Cutting uracil into fragments: lower bounds in the Hubbard model

The molecule is C₄H₄N₂O₂, with the SMILES O=C1C=CNC(=O)N1. Its eight heavy atoms, numbered in that order, have one π orbital each, and the eight bonds are 1–2–…–7, 2–8 and 6–8. The Hamiltonian is H = −t Σ hᵢⱼ + Σ εᵢnᵢ + U Σ nᵢ↑nᵢ↓, where hᵢⱼ = Σσ (c†ᵢσ cⱼσ + h.c.) hops along a bond. Here t = 1 and U = 4, so energies are in units of t. The site energy εᵢ is −1 on oxygens 1 and 7, −3.5 on nitrogens 5 and 8, and 0 elsewhere.

We bound E₀, the lowest energy of this finite lattice model with 10 π electrons, using interacting pieces of at most six atoms.

Bounds are rounded outwards (lower ones down, upper ones up). Gaps and percentages come from the printed numbers.

From above, the best determinant found, which breaks spin symmetry with |n↑ − n↓| up to 0.81, gives −11.160 and a Lanczos vector of spin 0 over 3136 determinants gives E₀ ≤ −12.062, with a hopping energy of −7.06. For a lower bound, put xᵢ = nᵢ − 1 and qᵢ = xᵢ²/2. Since Σxᵢ = 2, the on-site terms equal 4Σqᵢ − x₁ − 3.5x₅ − x₇ − 3.5x₈ − 5, and any multiple μ(Σxᵢ − 2) can be subtracted. If H is cut into pieces, E₀ is at least the sum of their lowest eigenvalues, each taken over all electron numbers N and spins S (Anderson's bound).

Start with the stars (an atom and its neighbours). A piece that lies inside a larger one is dropped. Each term is shared equally among those of the six pieces that contain it. Here μ = 0, which leaves a constant of −5. Like pieces share a row.

piece | how many | N, S | energy ≥
−h₁₂ − (1/2)(h₂₃ + h₂₈) + 4q₁ + (4/3)(q₂ + q₃ + q₈) − x₁ − (7/6)x₈ | 1 | 5, 1/2 | −1.964
−(1/2)(h₂₃ + h₃₄) + (4/3)(q₂ + q₃ + q₄) | 1 | 3, 1/2 | −0.794
−(1/2)(h₂₈ + h₆₈) + (4/3)(q₂ + q₆ + q₈) − (7/6)x₈ | 2 | 3, 1/2 | −0.988
−(1/2)(h₃₄ + h₄₅) + (4/3)(q₃ + q₄ + q₅) − (7/6)x₅ | 1 | 4, 0 | −1.221
−(1/2)(h₅₆ + h₆₈) − h₆₇ + (4/3)(q₅ + q₆ + q₈) + 4q₇ − (7/6)(x₅ + x₈) − x₇ | 1 | 6, 0 | −2.469

So E₀ ≥ −5 − 1.964 − 0.794 − 2×0.988 − 1.221 − 2.469 = −13.424. The pieces' ground states disagree: ⟨h₅₆⟩ is 0.60 in {5, 6, 7, 8} but 1.20 in {4, 5, 6} (the trial state has 0.58), and ⟨q₅⟩ is 0.217 in {4, 5, 6} but 0.457 in {5, 6, 7, 8} (the trial state has 0.423). Moving a little of a term to the piece where it contributes the higher energy raises the sum.

The next table tunes the shares, then adds a free-electron piece that spans the whole graph (its minimum is −Σ|one-electron levels|), and then lets overlapping pieces trade terms Sᵢ·Sⱼ, xᵢxⱼ and longer hops that cancel in the sum. Each entry has its own tuned μ. A linking piece is a bond that those rings miss, with its neighbours if that makes at most six.

pieces | how many | atoms in each | equal | tuned | free piece | trades | gap/hopping energy | seconds
bonds | 8 | 2 | −14.971 | −14.639 | −13.512 | −13.512 | 21% | 0.7
stars | 6 | 3–4 | −13.382 | −12.625 | −12.523 | −12.376 | 4.4% | 1
connected triples | 10 | 3 | −13.885 | −13.089 | −12.916 | −12.662 | 8.5% | 1.8
hexagons with linking pieces | 3 | 4–6 | −12.704 | −12.181 | −12.181 | −12.154 | 1.3% | 4.9
connected sets of four | 12 | 4 | −13.319 | −12.392 | −12.392 | −12.208 | 2.1% | 5.3
bonds with all their neighbours | 6 | 4–5 | −12.863 | −12.224 | −12.224 | −12.124 | 0.88% | 2.9

For the bonds with all their neighbours, the three steps remove 80%, 0% and 12% of the equal shares' gap.

Here is a whole certificate on the hexagons with linking pieces, with the shares from the column “trades” rounded. Here μ = 0.13, which leaves a constant of −4.74. A piece's slack is its mean in the trial state less its bound.

piece | copies | N, S | energy ≥ | slack
−h₁₂ − 0.07h₁₈ − 0.42h₂₃ − 0.51h₂₈ − 0.04h₃₈ + 4q₁ + 3.76q₂ + 0.01q₃ + 0.74q₈ − 1.13x₁ − 0.16x₂ + 0.11x₃ − 0.42x₈ + 0.12x₂x₃ + 0.09x₂x₈ − 0.14x₃x₈ + 0.13S₂·S₃ + 0.04S₂·S₈ − 0.05S₃·S₈ | 1 | 4, 0 | −1.235 | 0.031
−0.58h₂₃ − 0.39h₂₈ − (h₃₄ + h₄₅) + 0.03h₃₈ − 0.01h₄₈ − 0.59h₅₆ − 0.37h₆₈ + 0.24q₂ + 3.99q₃ + 4q₄ + 3.19q₅ + 0.37q₆ + 2.23q₈ + 0.03x₂ − 0.24x₃ − 0.13x₄ − 3.26x₅ + 0.17x₆ − 2.15x₈ − 0.12x₂x₃ − 0.09x₂x₈ + 0.14x₃x₈ − 0.35x₅x₆ − 0.07x₆x₈ − 0.13S₂·S₃ − 0.04S₂·S₈ + 0.05S₃·S₈ + 0.13S₅·S₆ + 0.01S₅·S₈ − 0.07S₆·S₈ | 1 | 8, 1 | −4.368 | 0.037
−0.41h₅₆ − 0.02h₅₈ − h₆₇ − 0.53h₆₈ − 0.07h₇₈ + 0.81q₅ + 3.63q₆ + 4q₇ + 1.03q₈ − 0.37x₅ − 0.3x₆ − 1.13x₇ − 0.55x₈ + 0.35x₅x₆ + 0.07x₆x₈ − 0.13S₅·S₆ − 0.01S₅·S₈ + 0.07S₆·S₈ | 1 | 5, 1/2 | −1.200 | 0.017
0.07(h₁₈ + h₇₈) − 0.1(h₂₈ + h₆₈) + 0.01(h₃₈ + h₄₈) + 0.02h₅₈ − 0.51x₈ | 1 | free | −0.618 | 0.014

So E₀ ≥ −4.74 − 1.235 − 4.368 − 1.200 − 0.618 = −12.161. The slacks add up to 0.099, which is this certificate's gap, and 37% of that lies in the piece on {2, 3, 4, 5, 6, 8}. The best entry in the table of all the cuts gives −12.124 ≤ E₀ ≤ −12.062.